Quantum free energy of a well with a radial sextic term at T = 1

With ħ and Boltzmann's constant 1, H = (p_x² + p_y²)/2 + V on the whole plane, and V = −2x² − y² + (1/2)(x² + y²)³. Bound F = −T ln Z, where Z = tr e^(−H/T).

Bounds are rounded outwards (lower ones down, upper ones up), and the gaps between them come from the printed numbers, unless stated otherwise.

Expanded, V = (1/2)x⁶ + (3/2)x⁴y² + (3/2)x²y⁴ + (1/2)y⁶ − 2x² − y².

Take a Gaussian state centred at 0 with covariances [7/20, 0; 0, 3/10] in position and [4/3, 0; 0, 4/3] in momentum. By Wick, ⟨x⁶⟩ ≈ 0.643125, ⟨x⁴y²⟩ ≈ 0.11025, ⟨x²y⁴⟩ ≈ 0.0945, ⟨y⁶⟩ ≈ 0.4050, ⟨x²⟩ ≈ 0.3500 and ⟨y²⟩ ≈ 0.3000, so ⟨H⟩ ≈ 1.33333 + 0.32156 + 0.16538 + 0.14175 + 0.20250 − 0.70000 − 0.30000 ≈ 1.16452. The covariances' product has eigenvalues (n + ½)² = 2/5, 7/15, and those Bose occupations give the entropy S = Σ[(n + 1)ln(n + 1) − n ln n] ≈ 0.91846. Any state has ⟨H⟩ − TS ≥ F (Gibbs–Bogoliubov), so F ≤ 0.2461.

Oscillator states |n,m⟩ of frequencies 2 and 9/4 have ⟨H⟩ ≈ 0.15625n³ + 0.25n²m + 0.22222nm² + 0.10974m³ + 0.35938n² + 0.47222nm + 0.27572m² + 0.54861n + 1.1361m + 0.65783, whose lowest values are 0.658, 1.722, 2.179, 4.188, 4.443, 4.911. By Peierls's inequality their Boltzmann factors sum to at most Z, so all those with n, m ≤ 17 together give F ≤ 0.1688.

From below, V = (2/3)x² + (5/3)y² − 64/27 + P with P = ((1/2)x² + (1/2)y² + 4/3)(x² + y² − 4/3)² ≥ 0. Dropping P lowers every level, and leaves a harmonic well with floor −64/27 and ω² = 4/3, 10/3. The floor plus Σ T ln(2 sinh(ω/2T)), about −2.3704 + 0.1988 + 0.7372, gives F ≥ −1.4344.

Golden–Thompson, tr e^(A+B) ≤ tr e^A e^B, puts F above its classical value: Z ≤ (T/2π) ∫e^(−V/T). The first factor is 0.159155, and interval arithmetic puts the integral at most 12.5268, so F ≥ −0.6900.

Jensen's inequality for paths about their centroid (Feynman–Hibbs) smears V with variance 1/(12T) = 1/12 into (1/2)x⁶ + (3/2)x⁴y² + (3/2)x²y⁴ + (1/2)y⁶ + (3/4)x⁴ + (3/2)x²y² + (3/4)y⁴ − (7/4)x² − (3/4)y² − 17/72. The same formula then bounds Z from below, with an integral of at least 6.6916, so F ≤ −0.0629.

Another split, picked for its gap in a larger basis, is V = (26/3)x² + (29/3)y² − 512/27 + P with P = ((1/2)x² + (1/2)y² + 8/3)(x² + y² − 8/3)². Now keep P, and let Π project on the harmonic well's states of few quanta. The levels of ΠHΠ bound F from above. Replacing P by the smaller PΠ(ΠPΠ)⁻¹ΠP (Bazley–Fox) bounds it from below, and changes only finitely many harmonic levels, so the rest sum exactly. Gaps are relative to the estimated mean energy above V's minimum, Δ ≈ 2.54.
quanta | states | F ≥ | F ≤ | gap/Δ | time
1 | 3 | −7.395 | 1.560 | 353% | <0.01 s
2 | 6 | −3.854 | 0.606 | 176% | 0.01 s
4 | 15 | −0.312 | −0.003 | 12% | 0.01 s
6 | 28 | −0.157 | −0.144 | 0.51% | 0.01 s
8 | 45 | −0.1554 | −0.1480 | 0.29% | 0.02 s
12 | 91 | −0.15356 | −0.15327 | 0.011% | 0.05 s
16 | 153 | −0.153500 | −0.153486 | 0.00055% | 0.1 s
22 | 276 | −0.1534973 | −0.1534969 | 1.6×10⁻⁵% | 0.3 s
With 28 states the first levels lie in [0.344, 0.351], [1.42, 1.45], [1.94, 1.97], [3.46, 3.50], [3.56, 3.59], [4.57, 4.61]. With the first split, 45 states would leave an unrounded gap of 5.4% of Δ. That split's harmonic bound beats the first row's lower bound.

These are the bounds on F over a range of temperatures, with each simple method's parameters chosen anew.
T | harmonic: F ≥ | classical: F ≥ | 276 states | Gaussian: F ≤ | Peierls: F ≤ | Hibbs: F ≤
2 | −3.390 | −2.129 | [−1.727, −1.726] | −1.064 | −1.282 | −1.697
1 | −1.435 | −0.690 | [−0.154, −0.153] | 0.247 | 0.169 | −0.062
1/2 | −0.844 | −0.448 | [0.272, 0.273] | 0.538 | 0.530 | 0.505
1/4 | −0.708 | −0.623 | [0.342, 0.343] | 0.568 | 0.566 | 1.025